A one-dimensional complex A₂B with contact forces

The real line holds two bosons A of mass 5 and charge −1 and one particle B of mass 2 and charge 6. H = Σpᵢ²/2mᵢ + Σgᵢⱼδ(xᵢ − xⱼ) over three pairs (ħ = 1), with the charges' products g(AA) = 1 and g(AB) = −6. Is A₂B stable, and where is the bottom E of its spectrum?

Decimal bounds, including those on the margin of stability, are rounded outwards (lower ones down, upper ones up). Percentages come from the printed bounds.

A pair of reduced mass μ has the cusp exp(−κ|x|), with κ = −μg: κ(AA) = −1 × 5/2 = −5/2 and κ(AB) = 6 × 10/7 = 60/7. So AB is bound at −½ × 60/7 × 6 = −180/7.

Hall–Post: the internal kinetic energy is the sum of the pairs' relative ones with weights (mᵢ + mⱼ)/12, and each weight divides that pair's energy. Dropping the AA repulsion leaves E ≥ −2 × (180/7)/(7/12) = −4320/49 ≥ −88.1633.

Barta: E is at least the least Hψ/ψ of any positive ψ. The product ψ of the three cusps cancels every δ, and decays in each gap at the rate a = Σκ of the pairs spanning it. With vᵢ = −∂ᵢ ln ψ/mᵢ, the two orderings up to reflection have
ordering | a | v | Hψ/ψ = −Σ½mv² | probability
AAB | 85/14, 120/7 | −17/14, −31/14, 60/7 | −1445/392 − 4805/392 − 3600/49 = −17525/196 | 17/41
ABA | 85/14, 85/14 | −17/14, 0, 17/14 | −1445/392 − 1445/392 = −1445/196 | 24/41
The least value, in AAB, proves E ≥ −17525/196 ≥ −89.4133. The probabilities go as 1/Πa, halved for ABA with no separate mirror image, and averaging gives E ≤ −47515/1148 ≤ −41.3893.

The v need not be a gradient. Squaring ∂ᵢ + mᵢvᵢ proves E ≥ −max Σ½mv² whenever the separation speeds of two neighbours, before and after their exchange, add up to at least −2g: −2 for AA and 12 for AB. The optimum rounds to this, with v reversed and negated in mirror images.
ordering | v | Σ½mv²
AAB | −0.86, −1.86, 6.78 | 56.4664
ABA | −3.36, 0, 3.36 | 56.448
In AAB, for instance, AA has 2 × (−1) = −2 and AB has 8.64 + 3.36 = 12 with ABA. Hence E ≥ −56.4664.

For an upper bound, let the rate in a gap depend freely on the two groups that it separates: a = 10.2 for A–AB and 15.2 for B–A₂.
ordering | probability | v | Σ½mv² | contacts Σga
AAB | 0.5730 | −2.04, −1, 7.6 | 70.66 | 10.2 − 91.2 = −81
ABA | 0.4270 | −2.04, 0, 2.04 | 20.81 | −61.2 − 61.2 = −122.4
The unrounded entries give E ≤ −49.2992, and sums of 3, 8 and 24 such functions, with identical particles told apart and then symmetrized, give −50.7223, −51.1270 and −51.1806 (0.52 s).

Against E ≤ −51.1806, relative gaps are 72% for Hall–Post, 75% for Barta and 10% for the unrounded v, whose bound is −56.4611 (4 ms). Dropping the AA repulsion lowers that to −60.510. Uncertified, the optimum's multipliers (and the trial state) give probability 0.712 (0.614) to AAB and 0.288 (0.386) to ABA, while ⟨δ⟩ is 3.05 (5.25) for AA and 9.66 (8.97) for AB.

Thresholds are −180/7 for A + AB and 0 for B + A₂. So A₂B is stable, by at least 25.4663 and at most 30.7469, against A + AB.